A lower bound worked in full for HCCAl, (4e, 4o)

The model geometry is linear, with these bond lengths in Å: Al–C1 1.97; C1–C2 1.23; C2–H 1.08. H is the Coulomb Hamiltonian of 4 electrons in the 4 natural orbitals of a ¹A₁ CASSCF/def2-SVP solution, with 11 inner orbitals (9 a₁, 1 b₁, 1 b₂) kept full.

Orbitals (C2v labels; main atomic weights):
1 (b₁), 2 (b₂): π(C1–C2); C 2p 98%
3 (b₁), 4 (b₂): π*(C1–C2); C2 2p 51%, C1 2p 47%

With E_pq = Σ_σ a†_pσ a_qσ, and leaving out the constant energy of the nuclei and inner orbitals, H = Σ h_pq E_pq + ½ Σ (pq|rs)(E_pq E_rs − δ_qr E_ps). The integrals below, rounded to whole millihartrees (mEh), define this finite model, whose lower bounds say nothing about the continuum. Those not related to them by permutation symmetry are zero.
h₁₁ = −1680, h₂₂ = −1680, h₃₃ = −1371, h₄₄ = −1371, h₁₃ = 20, h₂₄ = 20
(11|11) = 460, (22|22) = 460, (33|33) = 503, (44|44) = 503, (11|22) = 424, (11|33) = 468, (11|44) = 435, (22|33) = 435, (22|44) = 468, (33|44) = 464
(12|12) = 18, (13|13) = 134, (14|14) = 13, (23|23) = 13, (24|24) = 134, (34|34) = 20
(11|13) = −8, (11|24) = −7, (12|34) = 17, (13|22) = −7, (13|24) = 108, (13|33) = −17, (13|44) = −15, (14|23) = 13, (14|34) = −1, (22|24) = −8, (23|34) = −1, (24|33) = −15, (24|44) = −17

Enclose its lowest singlet energy E by a trial state and a certificate short enough to check.

Energy bounds are rounded outwards (lower ones down, upper ones up), and floors on eigenvalues and the certificate's constant are rounded down. Gaps come from the printed energies.

The determinant Φ with occupations |2200⟩ has E₀ = 2h₁₁ + 2h₂₂ + (11|11) + (22|22) + 4(11|22) − 2(12|12) = −4140. These orthogonal functions have its spin:
E₃₁E₄₂Φ, with squared norm 4 and coupling to Φ 4(13|24) − 2(14|23) = 406
E₃₁²Φ/2, with coupling to Φ (13|13) = 134, lies −2h₁₁ + 2h₃₃ − (11|11) + (33|33) − 4(11|22) + 4(22|33) + 2(12|12) − 2(23|23) = 715 above it
E₄₂²Φ/2, with coupling to Φ (24|24) = 134
E₃₁²E₄₂²Φ/4, with coupling to Φ 0
On Φ and these, H − E₀ has the lower triangle [0; 406, 3872; 134, 398, 715; 134, 398, 0, 715; 0, 406, 134, 134, 1478]. The coefficients 1, −0.08, −0.14, −0.14, 0.04 give E ≤ −4140 − 72.596/1.0664 ≤ −4208.07. Full CI, which is numerically exact, gives E ≤ −4210.234, so the correlation energy E₀ − E is 70.234 mEh.

On 4 electrons, H is a sum over pairs of K = (h + h′)/3 + v, where h and h′ act on the pair's two electrons and v is their repulsion. A singlet has on average 3 singlet and 3 triplet pairs. Each costs at least K's lowest eigenvalue for its spin (the D condition). The normalized pair 11 has 2×(−1680)/3 + 460 = −660.0, and 12 has (−1680 − 1680)/3 + 424 ± 18. Here are K's blocks, as rounded lower triangles, each with a floor on its eigenvalues that was proved by exact elimination.
Singlet 11, 13, 22, 24, 33, 44: [−660.0; −1.9, −415.0; 18.0, 0, −660.0; 0, 30.0, −1.9, −415.0; 134.0, −14.6, 13.0, −1.4, −411.0; 13.0, −1.4, 134.0, −14.6, 20.0, −411.0] ≥ −727.5
Singlet 12, 14, 23, 34: [−678.0; −0.3, −569.0; −0.3, 125.0, −569.0; 121.0, −9.3, −9.3, −430.0] ≥ −727.4
Triplet 12, 14, 23, 34: [−714.0; −0.3, −595.0; 0.3, −91.0, −595.0; 95.0, −7.3, 7.3, −470.0] ≥ −746.7
Triplet 13, 24: [−683.0; 4.0, −683.0] ≥ −687.0
So E ≥ −3×727.5 − 3×746.7 = −4422.6, a gap of 302% of the correlation energy.

Holes give the Q condition. The full shell has the Fock elements F₁₁ = −1680 + 460 + 2×424 − 18 + 2×468 − 134 + 2×435 − 13 = 1269, F₂₂ = −1680 + 460 + 2×424 − 18 + 2×435 − 13 + 2×468 − 134 = 1269, F₃₃ = −1371 + 503 + 2×468 − 134 + 2×435 − 13 + 2×464 − 20 = 1699, F₄₄ = −1371 + 503 + 2×435 − 13 + 2×468 − 134 + 2×464 − 20 = 1699, F₁₃ = −48 and F₂₄ = −48, and the energy tr(h + F) = −166. Its 4 holes have −F for h and the same repulsion, and form 3 singlet and 3 triplet pairs.
Singlet 11, 13, 22, 24, 33, 44: [−386.0; 11.3, −387.3; 18.0, 0, −386.0; 0, 30.0, 11.3, −387.3; 134.0, −1.4, 13.0, −1.4, −629.7; 13.0, −1.4, 134.0, −1.4, 20.0, −629.7] ≥ −699.4
Singlet 12, 14, 23, 34: [−404.0; 9.0, −541.3; 9.0, 125.0, −541.3; 121.0, 0, 0, −648.7] ≥ −698.6
Triplet 12, 14, 23, 34: [−440.0; 9.0, −567.3; −9.0, −91.0, −567.3; 95.0, 2.0, −2.0, −688.7] ≥ −720.9
Triplet 13, 24: [−655.3; 4.0, −655.3] ≥ −659.4
So E ≥ −166 − 3×699.4 − 3×720.9 = −4426.9, a gap of 308%.

Subtracting squares first does better. Let γ_pq = ⟨E_pq⟩ and Γ_pq,rs = Σ_στ ⟨a†_pσ a†_qτ a_sτ a_rσ⟩ = Γ_qp,sr = Γ_rs,pq in a real state, so that ⟨H⟩ = Σ h_pq γ_pq + ½ Σ (pr|qs) Γ_pq,rs. ‖B‖² is ⟨B†B⟩ summed over any spin components, P†_pq = a†_p↑a†_q↓ + a†_q↑a†_p↓ (one term if p = q), and σ_pq = a†_p σ a_q with Pauli's matrices.
s₁ = ‖E₂₄ + 0.5E₁₃ + 0.23E₃₁ + 0.22E₄₂‖² = 0.0529γ₁₁ + 0.0484γ₂₂ + 0.25γ₃₃ + γ₄₄ + 0.3029Γ₁₃,₃₁ + 1.0484Γ₂₄,₄₂ + 0.23Γ₁₁,₃₃ + 0.68Γ₁₂,₃₄ + 1.1012Γ₁₄,₃₂ + 0.44Γ₂₂,₄₄
s₂ = ‖E₁₃ + 0.16E₄₂ + 0.14E₃₁ − 0.07E₄₄‖² = 0.0196γ₁₁ + 0.0256γ₂₂ + γ₃₃ + 0.0049γ₄₄ − 0.0224γ₂₄ + 1.0196Γ₁₃,₃₁ + 0.0256Γ₂₄,₄₂ + 0.0049Γ₄₄,₄₄ + 0.28Γ₁₁,₃₃ + 0.32Γ₁₂,₃₄ + 0.0448Γ₁₄,₃₂ − 0.1596Γ₁₄,₃₄ − 0.0224Γ₂₄,₄₄
s₃ = ‖P†₂₂ + 0.91P†₁₁ + 0.17P†₄₄ + 0.15P†₃₃‖² = 1.8795 − 0.8281γ₁₁ − γ₂₂ − 0.0225γ₃₃ − 0.0289γ₄₄ + 0.41405Γ₁₁,₁₁ + 0.5Γ₂₂,₂₂ + 0.01125Γ₃₃,₃₃ + 0.01445Γ₄₄,₄₄ + 0.91Γ₁₁,₂₂ + 0.1365Γ₁₁,₃₃ + 0.1547Γ₁₁,₄₄ + 0.15Γ₂₂,₃₃ + 0.17Γ₂₂,₄₄ + 0.0255Γ₃₃,₄₄
s₄ = ‖σ₂₄ + 0.99σ₁₃ − 0.22σ₃₁ − 0.22σ₄₂‖² = 0.1452γ₁₁ + 0.1452γ₂₂ + 2.9403γ₃₃ + 3γ₄₄ − 2.057Γ₁₃,₁₃ − 1.0285Γ₁₃,₃₁ − 2.0968Γ₂₄,₂₄ − 1.0484Γ₂₄,₄₂ + 1.3068Γ₁₁,₃₃ + 0.8756Γ₁₂,₃₄ + 1.7512Γ₁₂,₄₃ − 4.1536Γ₁₄,₂₃ − 2.0768Γ₁₄,₃₂ + 1.32Γ₂₂,₄₄
s₅ = ‖E₂₁ + 0.86E₄₃ − 0.86E₁₂ − 0.74E₃₄‖² = γ₁₁ + 0.7396γ₂₂ + 0.7396γ₃₃ + 0.5476γ₄₄ + 1.7396Γ₁₂,₂₁ + 1.2872Γ₃₄,₄₃ − 1.72Γ₁₁,₂₂ − 2.9592Γ₁₃,₂₄ + 2.9928Γ₁₄,₂₃ − 1.2728Γ₃₃,₄₄
s₆ = ‖E₁₂ + 0.89E₃₄ + 0.86E₂₁ + 0.77E₄₃‖² = 0.7396γ₁₁ + γ₂₂ + 0.5929γ₃₃ + 0.7921γ₄₄ + 1.7396Γ₁₂,₂₁ + 1.385Γ₃₄,₄₃ + 1.72Γ₁₁,₂₂ + 3.0708Γ₁₃,₂₄ + 3.1044Γ₁₄,₂₃ + 1.3706Γ₃₃,₄₄
s₇ = ‖P†₁₁ − 0.91P†₂₂ + 0.14P†₃₃ − 0.12P†₄₄‖² = 1.8621 − γ₁₁ − 0.8281γ₂₂ − 0.0196γ₃₃ − 0.0144γ₄₄ + 0.5Γ₁₁,₁₁ + 0.41405Γ₂₂,₂₂ + 0.0098Γ₃₃,₃₃ + 0.0072Γ₄₄,₄₄ − 0.91Γ₁₁,₂₂ + 0.14Γ₁₁,₃₃ − 0.12Γ₁₁,₄₄ − 0.1274Γ₂₂,₃₃ + 0.1092Γ₂₂,₄₄ − 0.0168Γ₃₃,₄₄
s₈ = ‖E₁₄ + 0.97E₂₃‖² = 0.9409γ₃₃ + γ₄₄ + Γ₁₄,₄₁ + 0.9409Γ₂₃,₃₂ + 1.94Γ₁₃,₄₂

In ⟨H⟩ − 217.2s₁ − 159.9s₂ − 53s₃ − 11.7s₄ − 18s₅ − 8s₆ − 15s₇ − 42.9s₈, these coefficients change:
constant: −1.8795×53 − 1.8621×15 ≥ −127.55
γ₁₁: −1680 − 0.0529×217.2 − 0.0196×159.9 + 0.8281×53 − 0.1452×11.7 − 18 − 0.7396×8 + 15 ≈ −1661.35
γ₂₂: −1680 − 0.0484×217.2 − 0.0256×159.9 + 53 − 0.1452×11.7 − 0.7396×18 − 8 + 0.8281×15 ≈ −1652.2
γ₃₃: −1371 − 0.25×217.2 − 159.9 + 0.0225×53 − 2.9403×11.7 − 0.7396×18 − 0.5929×8 + 0.0196×15 − 0.9409×42.9 ≈ −1676.54
γ₄₄: −1371 − 217.2 − 0.0049×159.9 + 0.0289×53 − 3×11.7 − 0.5476×18 − 0.7921×8 + 0.0144×15 − 42.9 ≈ −1681.43
γ₂₄: 40 + 0.0224×159.9 ≈ 43.58
Γ₁₁,₁₁: 230 − 0.41405×53 − 0.5×15 ≈ 200.56
Γ₁₂,₂₁: 18 − 1.7396×18 − 1.7396×8 ≈ −27.23
Γ₁₃,₁₃: 468 + 2.057×11.7 ≈ 492.07
Γ₁₃,₃₁: 134 − 0.3029×217.2 − 1.0196×159.9 + 1.0285×11.7 ≈ −82.79
Γ₁₄,₄₁: 13 − 42.9 = −29.9
Γ₂₂,₂₂: 230 − 0.5×53 − 0.41405×15 ≈ 197.29
Γ₂₃,₃₂: 13 − 0.9409×42.9 ≈ −27.36
Γ₂₄,₂₄: 468 + 2.0968×11.7 ≈ 492.53
Γ₂₄,₄₂: 134 − 1.0484×217.2 − 0.0256×159.9 + 1.0484×11.7 ≈ −85.54
Γ₃₃,₃₃: 251.5 − 0.01125×53 − 0.0098×15 ≈ 250.76
Γ₃₄,₄₃: 20 − 1.2872×18 − 1.385×8 ≈ −14.25
Γ₄₄,₄₄: 251.5 − 0.0049×159.9 − 0.01445×53 − 0.0072×15 ≈ 249.84
Γ₁₁,₂₂: 18 − 0.91×53 + 1.72×18 − 1.72×8 + 0.91×15 = 0.62
Γ₁₁,₃₃: 134 − 0.23×217.2 − 0.28×159.9 − 0.1365×53 − 1.3068×11.7 − 0.14×15 ≈ 14.65
Γ₁₁,₄₄: 13 − 0.1547×53 + 0.12×15 ≈ 6.6
Γ₁₂,₃₄: 216 − 0.68×217.2 − 0.32×159.9 − 0.8756×11.7 ≈ 6.89
Γ₁₂,₄₃: 26 − 1.7512×11.7 ≈ 5.51
Γ₁₃,₂₄: 34 + 2.9592×18 − 3.0708×8 ≈ 62.7
Γ₁₃,₄₂: 26 − 1.94×42.9 ≈ −57.23
Γ₁₄,₂₃: 34 + 4.1536×11.7 − 2.9928×18 − 3.1044×8 ≈ 3.89
Γ₁₄,₃₂: 216 − 1.1012×217.2 − 0.0448×159.9 + 2.0768×11.7 ≈ −6.05
Γ₁₄,₃₄: −30 + 0.1596×159.9 ≈ −4.48
Γ₂₂,₃₃: 13 − 0.15×53 + 0.1274×15 ≈ 6.96
Γ₂₂,₄₄: 134 − 0.44×217.2 − 0.17×53 − 1.32×11.7 − 0.1092×15 = 12.34
Γ₂₄,₄₄: −34 + 0.0224×159.9 ≈ −30.42
Γ₃₃,₄₄: 20 − 0.0255×53 + 1.2728×18 − 1.3706×8 + 0.0168×15 ≈ 30.85
Sharing each, unrounded, among its equal moments gives new integrals, and a new K.
Singlet 11, 13, 22, 24, 33, 44: [−706.46; −1.89, −703.35; 0.62, 0, −706.89; 0, 2.74, −1.04, −704.22; 14.65, −14.61, 6.96, −1.41, −616.18; 6.60, −1.41, 12.34, −11.24, 30.85, −621.27] ≥ −709.58
Singlet 12, 14, 23, 34: [−707.75; 0.26, −709.16; −0.33, −1.08, −701.94; 6.20, 3.43, −8.74, −669.57] ≥ −709.55
Triplet 12, 14, 23, 34: [−653.29; 0.26, −649.36; 0.33, 4.97, −647.21; 0.69, 5.43, 6.74, −641.07] ≥ −653.38
Triplet 13, 24: [−537.77; 59.96, −533.14] ≥ −595.47
So E ≥ −127.55 − 3×709.58 − 3×653.38 = −4216.43, a gap of 8.8%, and with the short trial state −4216.43 ≤ E ≤ −4208.07.

What each square buys, with the weights optimized afresh each time:
square | E ≥ with those up to it | E ≥ with all but it
s₁ | −4284.7 | −4379.8
s₂ | −4267.5 | −4253.4
s₃ | −4246.4 | −4243.6
s₄ | −4233.2 | −4226.4
s₅ | −4226.6 | −4220.5
s₆ | −4224.6 | −4226.6
s₇ | −4219.8 | −4224.2
s₈ | −4214.3 | −4219.8

A semidefinite program over all squares of aa, a†a† and a†a (DQG) certifies −4212.61 (a gap of 3.4%, in 0.03 s). Adding T1 and T2′, the sums of two squares of cubic operators whose three-electron terms cancel, gives −4210.947 (a gap of 1.0%, in 0.09 s).